Ten spin-½ bosons on Haldane's sphere at 2l = 9 with V₀ repulsion, total spin 2

N = 10 spin-½ bosons share the 10 orbitals of one Landau level on a sphere, a finite shell with l = 9/2. That is one flux quantum above the value 2l = N − 2 of the Moore–Read ν = 1 state. With n_m the number of pairs of angular momentum 2l − m (spin triplets for even m, singlets otherwise), and Haldane's pseudopotentials V_m as coefficients,
H = n₀.
Bound the lowest energy E with total spin S = 2.

Bounds are rounded outwards (lower ones down, upper ones up), and the certificate's constant down. Gaps come from the printed numbers, and the shares of the excess are rounded to sum to 100%.

The 10 numbers n_m ≥ 0 sum to 45, of which S(S + 1)/2 + 3N(N − 2)/8 = 33 are triplets. Spread evenly over the pair states they give 11.40, the mean energy of all 1,179,750 states with S = S_z = 2. The best S = 2 vector in 90,372 occupation states (7 s) gives E ≤ 3.60. Gaps to the upper bound are given as shares of the 7.80 gained below that mean.

Minimizing ⟨H⟩ over mean n_m, under conditions that every state obeys, bounds E from below. The rank-k density multipole has the square G_k = 10 + 2 Σ R_k(m) n_m ≥ 0, where the 6j symbol in R_k(m) = 10(−1)^m{9/2 9/2 9−m; 9/2 9/2 k} makes it a polynomial in x = (9 − m)(10 − m)/49.5 − 1: R₁ = x, R₂ = (99 x² + 2 x − 33)/64. The spin density gives G′_k = 30 + 2 (Σ_triplet − 3 Σ_singlet) R_k n_m ≥ 0.
The G_k with k ≤ 2 leave the bound at the trivial 0.
With G₁, …, G₃ alone, the minimum 0.66 has n₀ ≈ 0.665, n₁ = 12, n₂ ≈ 12.70, n₄ = 79/13 and n₆ ≈ 13.56, where R₃ ≈ 0.294, −0.490, −0.261, 0.451, 0.092 and G₁ = G₂ = G₃ = 0.
With G₁, …, G₄ alone, the minimum 0.84 has n₀ ≈ 0.847, n₁ = 12, n₂ ≈ 11.49, n₄ = 121/13, n₆ ≈ 9.45 and n₈ = 21/11, where R₄ ≈ 0.126, −0.434, 0.258, −0.020, −0.404, 0.596 and G₁ = G₂ = G₃ = G₄ = 0.
Each row gives the bound, and the multipole that its minimum violates most (relative to its constant term), both from unrounded n_m.
conditions | E ≥ | gap | worst multipole | time
G_k, k ≤ 2 | 0.00 | 46% | G₃ = −30 | <1 ms
G_k, k ≤ 3 | 0.66 | 38% | G′₁ = −24 | <1 ms
G_k, k ≤ 4 | 0.84 | 35% | G′₁ = −24 | <1 ms
all G_k, G′_k | 1.32 | 29% | all ≥ 0 | 3 ms

A rounded certificate for the full linear program subtracts
0.243 G₁ + 0.231 G₂ + 0.136 G₃ + 0.028 G′₁ + 0.152 (triplets − 33)
from H, leaving the constant −1.9240 and pair energies ≥ 0.0718. So E ≥ 45·0.0718 − 1.9240 ≥ 1.30. The best trial state's excess of 2.30 over that sits, by unrounded values, in G₃ (29%), G₂ (21%), G′₁ (19%), n₈ (11%), n₃ (10%) and G₁ (9%), with the other 1% in smaller terms. The unrounded certificate, which isn't printed, proves the stronger 1.32.

In all, 1.32 ≤ E ≤ 3.60, with the lower bound from the unrounded certificate.

The mean n_m at each optimum, and the structure factor from all the unrounded n_m (uncertified):
m | x | spread evenly | linear program | best trial
0 | 0.82 | 11.40 | 1.33 | 3.60
1 | 0.45 | 4.53 | 9.62 | 7.17
2 | 0.13 | 9.00 | 15.09 | 12.56
3 | −0.15 | 3.47 | 0 | 1.61
4 | −0.39 | 6.60 | 5.49 | 9.37
5 | −0.60 | 2.40 | 0.78 | 1.82
6 | −0.76 | 4.20 | 11.09 | 4.93
7 | −0.88 | 1.33 | 1.60 | 1.19
8 | −0.96 | 1.80 | 0 | 2.54
9 | −1.00 | 0.27 | 0 | 0.21
G_k/10 for k = 1, …, 9, linear program: 0, 0, 0, 0, 2.54, 1.33, 1.29, 2.28, 1.51.
Best trial: 0.08, 0.21, 0.49, 1.00, 1.29, 1.65, 1.75, 1.56, 1.57.

The same conditions, spin by spin:
S | E ≥ | E ≤
0 | 0.89 | 3.20
1 | 1.03 | 3.30
2 | 1.32 | 3.60
3 | 1.78 | 4.08
4 | 2.43 | 4.62
5 | 3.77 | 5.65
The ground state must have S ≤ 4. A Zeeman term −B S_z forces S = 5 when B > 3.22, and can't when 0 ≤ B < 0.11.